Weighted cluster bounds for the Kondo–Hubbard model on a two-dimensional net with 8-rings and three sites per cell at n = 1

Spin-½ electrons move on an infinite two-dimensional lattice with sites A, B and C in each cell. Each site i also has a localized spin ½, labelled i′. Each cell's bonds, with the far end's cell offset in brackets, are of three types:
  α: A–B, C–A(0,1)
  β: B–C
  γ: A–A(1,1)
Coordination numbers are 4 for A, and 2 for B and C.

  H = −Σ_bonds t T_ij + Σ_sites [(U/2) q_i² + J_K S_i·S_i′],

with T_ij = Σ_σ (c†_iσ c_jσ + h.c.), q_i = n_i − 1 and S_i the spin at i. Here t = 1, U = 4 and J_K = 0.5. There is n = 1 electron per site, and e is the ground-state energy per site. How well do clusters of 2 to 5 sites, and stars, bound e from below?

Bounds are rounded outwards (lower ones down, upper ones up), and levels are rounded down unless marked “about”. Unless stated otherwise, gaps and percentages come from the printed numbers.

Single bonds. Sharing each site's terms equally among its bonds writes H as a sum of two-site operators h.
  α, 2 per cell (1 = A, 2 = B): h = −T_12 + 0.125 S_1·S_1′ + 0.5 q_1² + 0.25 S_2·S_2′ + q_2². With N = 0 to 4 electrons the lowest levels are 1.5, −0.4045, −1.4008, −0.4045 and 1.5.
  β, 1 per cell (1 = B, 2 = C): h = −T_12 + 0.25(S_1·S_1′ + S_2·S_2′) + (q_1² + q_2²). The levels are 2, 0.9375 − 0.125√73 ≥ −0.1306, −1.2695, 0.9375 − 0.125√73 ≥ −0.1306 and 2.
  γ, 1 per cell (1 = A, 2 = A): h = −T_12 + 0.125(S_1·S_1′ + S_2·S_2′) + 0.5(q_1² + q_2²). The levels are 1, 15/32 − 0.0625√273 ≥ −0.5640, −1.5667, 15/32 − 0.0625√273 ≥ −0.5640 and 1.
The minima add, so e ≥ [2 × (−1.4008) − 1.2695 − 1.5667]/3 ≥ −1.8793.

Stars. Give each site its own terms and half of each of its bonds. Its neighbours then enter through a single orbital 2, with hopping ½√(Σt²).
  A: Σt² = 4 × 1², so h = −T_12 + 0.5 S_1·S_1′ + 2 q_1², with lowest levels 2, 0.8125 − 0.0625√617 ≥ −0.7400, −1.2695, 0.8125 − 0.0625√617 ≥ −0.7400 and 2 for N = 0 to 4.
  B and C: Σt² = 2 × 1², so h = −√0.5 T_12 + 0.5 S_1·S_1′ + 2 q_1², with lowest levels 2, 0.8125 − 0.0625√489 ≥ −0.5696, −0.7997, 0.8125 − 0.0625√489 ≥ −0.5696 and 2 for N = 0 to 4.
So e ≥ [−1.2695 + 2 × (−0.7997)]/3 = −0.9563.

Upper bounds come from trial states. Uncorrelated sites, filled at random so as to minimize just the on-site terms, have energy −0.375. A Fermi sea among frozen local spins (hardly any net spin) gives e ≤ −0.6862. Separate strips holding 7/8 of the bonds, in matrix-product states of bond dimension 120, give e ≤ −0.7472. A gap is the distance from a lower bound to −0.7472, relative to the energy −0.375 + 0.7472 = 0.3722 gained over the uncorrelated sites.

Anderson's clusters. Averaging a ground state over the lattice's symmetries keeps its energy and gives equivalent terms equal means. The equivalent sites are B ~ C. So if a cluster operator h has the same total coefficient, for each type of term, as one cell of H, then 3e = ⟨h⟩, which is at least the lowest level λ of h over all sectors of particle number and Sᶻ. Particle–hole symmetry makes a chemical potential unnecessary. A cluster's means refer to the lowest state of h, or to a mixture if there are several. Several clusters (I, II, …) may share h, and then their λ add. In equal sharing, each of them counts once for every symmetric copy that it has per cell. The table gives the lower bound on e when each total is shared equally, and when the shares are optimized. Sites are named by position, so B10 is site B of cell (1,0).
row | sites | shape | bonds | largest sector | equal weights | optimized | gap | seconds
(a) | A00 B00 C00; A00 B00 A11 | path; path | 1α 1β; 1α 1γ | 56 | −1.3596 | −1.1881 | 118% | 0.2
(b) | A00 B00 C00 A11 | path | 1α 1β 1γ | 346 | −1.3156 | −1.1462 | 107% | 0.2
(c) | A00 B00 C00 A11 B11 | path | 2α 1β 1γ | 2252 | −1.1948 | −1.0907 | 92% | 3
(d) | A00 B00 C00 A01 A11 | path | 2α 1β 1γ | 2252 | −1.2080 | −1.0897 | 92% | 8
Optimized, (a) with 3 sites beats every equal-weight row. No row reaches the star bound.

Number the sites as listed, from 1. Row (a) has bonds α 12, β 23 in I and α 12, γ 13 in II. Its optimized weights round to
  h on I = −1.01 T_12 − T_23 + S_2·S_2′ − 0.16 q_1² + 3.17 q_2² + 0.27 q_3².
  h on II = −0.99 T_12 − T_13 + 0.5 S_1·S_1′ + 2.39 q_1² − 0.23 q_3² + 0.56 q_2².
With 0, 1, 2, … electrons the lowest levels are about 3.28, −1.11, −1.757, −1.758, −1.757, −1.11, 3.28 on I; 2.72, −0.67, −1.772, −1.806, −1.772, −0.67, 2.72 on II. The proved minima give e ≥ [−1.7582 − 1.8062]/3 ≥ −1.1882. Keeping more decimals of the minima gives −1.1881.

Row (b) has bonds α 12, β 23, γ 14. In its certificate, h is the sum over rows of the coefficient times the average of the operators.
operators | equal share | mean at equal shares (uncertified) | optimized coefficient, rounded
S_i·S_i′ on A, total 0.5:
  S_1·S_1′ | 1/2 | −0.09 | 0.45
  S_4·S_4′ | 1/2 | −0.55 | 0.05
q_i² on A, total 2:
  q_1² | 1/2 | 0.35 | 1.96
  q_4² | 1/2 | 0.12 | 0.04
S_i·S_i′ on B and C, total 1:
  S_2·S_2′ | 1/2 | −0.14 | 0.91
  S_3·S_3′ | 1/2 | −0.67 | 0.09
q_i² on B and C, total 4:
  q_2² | 1/2 | 0.32 | 3.66
  q_3² | 1/2 | 0.06 | 0.34
The terms that leave no choice add −2 T_12 − T_23 − T_14.
The levels are about 6.00, 0.33, −2.49, −3.06, −3.438, −3.06, −2.49, 0.33, 6.00. The proved minimum gives e ≥ −3.4384/3 ≥ −1.1462. Equal weights let ⟨S_2·S_2′⟩ exceed ⟨S_3·S_3′⟩ by 0.53, and the optimum brings both to about −0.25.

Reweighting (b) gains 0.1694, or 30% of its gap at equal weights. By the unrounded bounds of separate runs, reweighting only q_i² gives 86% of that gain and only S_i·S_i′ gives 42%.

The gap 0.3990 of (b) splits among the terms of H by the difference of their uncertified means:
term | coefficient per site | mean in the bound | in the best trial state | part of the gap
T_ij on α bonds | −2/3 | 1.1506 | 0.7349 | 0.277
T_ij on β bonds | −1/3 | 1.0556 | 0.8109 | 0.082
T_ij on γ bonds | −1/3 | 1.3592 | 0.3516 | 0.336
S_i·S_i′ on A | 1/6 | −0.1190 | −0.3525 | −0.039
q_i² on A | 2/3 | 0.3204 | 0.1977 | −0.082
S_i·S_i′ on B and C | 1/3 | −0.2485 | −0.4328 | −0.061
q_i² on B and C | 4/3 | 0.2363 | 0.1510 | −0.114

Result: −0.9563 ≤ e ≤ −0.7472, a gap of 56%. The lower bound comes from the stars, as worked above. The best mean-field energy found, −0.6862, is too high by 0.0610 to 0.2701.